⁹⁴Ru in the f5/2–p3/2–p1/2–g9/2 shell model with pairing and quadrupole forces, spin 0

⁹⁴Ru is modelled as 16 protons outside an inert ⁷⁸Ni core, in the finite basis of the orbits 0f5/2, 1p3/2, 1p1/2 and 0g9/2 at ε = 0, 1.1, 2.5 and 4 MeV. They interact only through pairing of time-reversed states, with G = 0.25 MeV (so that a J = 0 pair in one orbit gains (j + ½)G), and the force −0.07 MeV·(r₁r₂/b²)² P₂(cos θ₁₂) between distinct nucleons, for oscillator orbitals of length b. Bound E, the lowest of the 146 levels with spin I = 0 and either parity.

Bounds are rounded outwards (lower ones down, upper ones up). Gaps come from the printed numbers.

Some diagonal elements of the interaction V, in MeV:
p3/2–p3/2, J = 0, 2: −0.78, 0.17
p3/2–p1/2, J = 1, 2: 0.28, 0.06
p3/2–g9/2, J = 3…6: −0.23, 0.10, 0.21, −0.13
p1/2–p1/2, J = 0: −0.25
p1/2–g9/2, J = 4, 5: 0, 0
g9/2–g9/2, J = 0, 2, 4, 6, 8: −1.76, −0.33, −0.01, 0.25, 0.09
Between J = 0 pairs in f5/2, p3/2, p1/2, g9/2, V ≈ [−1.07, −0.68, −0.77, −0.97; −0.68, −0.78, −0.75, −0.79; −0.77, −0.75, −0.25, −0.56; −0.97, −0.79, −0.56, −1.76].

Average over all determinants of (f5/2)⁶ (p3/2)⁴ (p1/2)² (g9/2)⁴. Pair counts times means of the unrounded V are 15·0.015 for f5/2–f5/2, 24·0.014 for f5/2–p3/2, 12·0.098 for f5/2–p1/2, 6·0.011 for p3/2–p3/2, 8·0.142 for p3/2–p1/2, 1·(−0.250) for p1/2–p1/2 and 6·0.029 for g9/2–g9/2, with a mean of 0 for the other 48 pairs. With Σε = 25.4, this centroid, taken without regard to spin, is 28.26.

H is the sum over 120 pairs of V + (ε₁ + ε₂)/15, whose lowest eigenvalues are at least −3.100 (J = 0⁺), −0.373 (J = 2⁺), −0.232 (J = 0⁺), −0.162 (J = 0⁺), −0.137 (J = 1⁺), −0.127 (J = 2⁺), −0.064 (J = 2⁻), −0.048 (J = 4⁺), 0.007 (J = 3⁻) and 0.086 (J = 7⁻). So E ≥ 120·(−3.100) ≥ −372.00. By Yang's bound one pair state holds at most 16·8/(2·22) = 32/11 pairs, so filling the multiplets gives E ≥ (32/11)·(−3.100) + (160/11)·(−0.373) + (32/11)·(−0.232) + (32/11)·(−0.162) + (96/11)·(−0.137) + (160/11)·(−0.127) + (160/11)·(−0.064) + (288/11)·(−0.048) + (224/11)·0.007 + (136/11)·0.086 ≥ −19.62.

Minimizing ⟨H⟩ over two-body density matrices that obey necessary conditions gives a lower bound. Coupled to good angular momentum, the matrix has 65 entries, with ⟨I²⟩ = 0. D, Q and G require ⟨O†O⟩ ≥ 0 for O = aa, a†a† and a†a, and T1 and T2 require ⟨O†O + OO†⟩ ≥ 0 for a†a†a† and a†a†a, in blocks labelled by the rank and parity of O. Where a row's optimum clearly violates a block not yet imposed, one is named.
conditions | blocks, largest size | E ≥ | gap | violated eigenvalue | time
D | 13, 6 | −218.186 | 6006% | G(1⁺): −20 | 30 ms
DQ | 26, 6 | 2.712 | 533% | G(1⁺): −2.4 | 50 ms
DG | 29, 9 | 21.431 | 69% | Q(2⁺): −0.29 | 0.1 s
DQG | 42, 9 | 23.528 | 17% | T2(3/2⁺): −0.34 | 0.1 s
+T1 | 63, 16 | 23.699 | 13% | T2(3/2⁺): −0.078 | 0.3 s
+T2 | 88, 50 | 24.165 | 1.5% | – | 1 s
From above, seniority 0 (15 states, 6 ms) gives 24.375 and diagonalization in the better parity sector (3,103 states, 0.4 s) gives 24.224. So 24.165 ≤ E ≤ 24.224 MeV, with the lower bound from the +T2 row, whose own certificate isn't printed. Gaps to that upper bound are shares of 4.036 MeV, the trial state's gain below the centroid.

In the trial state, the DQG certificate's squares make up its gap of 0.696 MeV (Q 77%, G 23%). Of its 16 G blocks, these matter most. Listed, from unrounded values, are the lowest eigenvalue at the DQ optimum, the MeV lost if the block is dropped, its squares' value in the trial state, and the main transitions in its leading square (where that is well determined).
block | eigenvalue | loss | value | transitions
(1⁺) | −2.38 | 0.27 | 0.01 | –
(3⁻) | −0.55 | 0.057 | 0.03 | 56% g9/2→p3/2, 40% g9/2→f5/2
(4⁻) | −0.86 | 0.048 | 0.05 | 35% g9/2→p3/2, 32% g9/2→f5/2, 24% g9/2→p1/2
(3⁺) | −1.03 | 0.043 | 0.03 | 46% f5/2→f5/2, 28% p1/2→f5/2, 22% g9/2→g9/2
(2⁻) | −0.39 | 0.024 | 0.01 | 98% g9/2→f5/2
(5⁻) | −0.86 | 0.019 | 0.01 | 60% g9/2→f5/2, 21% g9/2→p1/2, 12% g9/2→p3/2
(2⁺) | −1.47 | 0.016 | 0.002 | 32% p3/2→f5/2, 30% p1/2→f5/2, 21% p1/2→p3/2

The orbits' occupations (uncertified), and the number of pairs in the fullest J = 0 state:
optimum | f5/2 | p3/2 | p1/2 | g9/2 | pairs
DQ | 5.25 | 3.05 | 0.81 | 6.89 | 10.44
DQG | 5.83 | 3.74 | 1.32 | 5.11 | 2.19
+T1 | 5.79 | 3.69 | 1.16 | 5.36 | 2.26
+T2 | 5.85 | 3.78 | 1.36 | 5.00 | 2.18
seniority 0 | 5.87 | 3.83 | 1.49 | 4.81 | 2.19
diagonalization | 5.86 | 3.80 | 1.39 | 4.95 | 2.19

With ⟨H⟩ ≤ 24.23 added, the last rung proves that the lowest state has, on average, 5.73 to 5.94 nucleons in f5/2, 3.62 to 3.91 in p3/2, 1.05 to 1.64 in p1/2 and 4.66 to 5.36 in g9/2. So p1/2 holds at least 0.36 fewer than the 2 of simple filling.